Certified correlations of the spin-(½, ½, 2, ½) Heisenberg ladder with alternating rungs

Each cell n ∈ ℤ has spins aₙ, bₙ, cₙ and dₙ of lengths ½, ½, 2 and ½ (ħ = 1), and

H = Σₙ [aₙ·cₙ + bₙ·dₙ + cₙ·aₙ₊₁ + dₙ·bₙ₊₁ + 0.25 aₙ·bₙ + 0.5 cₙ·dₙ].

Bound the mean of O = bₙ·cₙ, averaged over n, in every ground state, and then other correlations.

Bounds, including those on probabilities, are rounded outwards (lower ones down, upper ones up). Widths and probabilities come from the printed bounds.

The spectrum of O runs from −1.5 to 1. A matrix-product state of bond dimension χ = 48 has energy at most U = −3.8317 per cell. A ground state of H is a trial state for H + tΣₙO, so if that operator's energy is at least L(t), then t⟨O⟩ ≥ L(t) − U.

For t = 0.25, that operator is the sum of the translates of

K = a₂·c₂ + b₁·d₁ + c₁·a₂ + d₁·b₂ + 0.25 a₂·b₂ + 0.5 c₁·d₁ + 0.178 b₁·c₁ + 0.072 b₂·c₂.

The lowest sectors of K begin at −3.302 for total spin 2, −3.689 for 3 and −3.690 for 4. So ⟨O⟩ ≥ (−3.690 + 3.8317)/0.25 ≥ 0.566.

For t = −2, take

K = a₂·c₂ + 0.6 b₁·d₁ + 0.4 b₂·d₂ + c₁·a₂ + d₁·b₂ + 0.25 a₂·b₂ + 0.5 c₁·d₁ − 0.3 b₁·c₁ − 1.7 b₂·c₂.

The lowest sectors of K begin at −5.262 for total spin 5/2, −5.8081 for 7/2 and −5.581 for 9/2. So ⟨O⟩ ≤ (−5.809 + 3.8317)/(−2) ≤ 0.989.

Averaged over translations, any state's density matrix on the consecutive sites b₁, c₁, d₁, a₂, b₂, c₂, d₂, a₃, b₃ (written b₁…b₃) has equal marginals on its first and last five spins. Minimizing the energy over all such matrices, at round values of t picked with hindsight from the optimization below, gives:

t | L(t) | ⟨O⟩
−2 | −5.780 | ≤ 0.975
−1 | −4.806 | ≤ 0.975
−0.5 | −4.329 | ≤ 0.995
0.1 | −3.7797 | ≥ 0.520
0.2 | −3.6945 | ≥ 0.686
0.5 | −3.685 | ≥ 0.293

With t optimized for each side, and shown rounded, the interval closes as follows. Each row rests on separate certificates, which are not printed. Widths are fractions of the operator's spectral range.

best cluster tried of each length, by L(0) | L(0) | best t (lower, upper) | ⟨O⟩ | width | time
b₁…c₂ | −3.915 | 0.268, −4.6 | 0.583 to 0.991 | 16% | 0.3 s
b₁…d₂ | −3.892 | 0.276, −3.0 | 0.602 to 0.987 | 15% | 0.6 s
b₁…a₃ | −3.887 | 0.276, −1.8 | 0.606 to 0.977 | 15% | 0.7 s
b₁…b₃ | −3.868 | 0.266, −1.38 | 0.713 to 0.973 | 10% | 2 s

Without any U, b₁…b₃ allows −1.5 to 1; with U = −3.062 (χ = 1), −1.102 to 1; with U = −3.59 (χ = 2), −0.121 to 1; with U = −3.8242 (χ = 4), 0.685 to 0.978.

The same method bounds other means. The last two columns, from the density matrix that gives L(0) and from the trial state, are uncertified.

operator | spectral range | proved on b₁…b₃ | width | at L(0) | trial state
aₙ·cₙ | 2.5 | −1.367 to −1.090 | 11% | −1.245 | −1.226
bₙ·dₙ | 1 | −0.507 to −0.252 | 26% | −0.382 | −0.379
aₙ·bₙ | 1 | −0.294 to −0.128 | 17% | −0.211 | −0.214
cₙ·dₙ | 2.5 | −1.313 to −0.895 | 17% | −1.132 | −1.135
bₙ·cₙ | 2.5 | 0.713 to 0.973 | 10% | 0.890 | 0.883
dₙ·aₙ₊₁ | 1 | 0.154 to 0.238 | 8.4% | 0.207 | 0.203
bₙ·aₙ₊₁ | 1 | −0.272 to −0.102 | 17% | −0.189 | −0.184
dₙ·cₙ₊₁ | 2.5 | −1.068 to −0.561 | 20% | −0.846 | −0.784
aₙ·aₙ₊₁ | 1 | 0.170 to 0.25 | 8.0% | 0.244 | 0.207

These averages over n have consequences. The spins aₙ and cₙ are entangled for at least some n, as −1.09 < −1, the limit for separable states. The spins bₙ and dₙ are entangled for at least some n, as −0.252 < −0.25, and form a singlet with mean probability 50.2 to 75.7%. The spins cₙ and dₙ add up to 3/2 with mean probability 75.8 to 92.6%.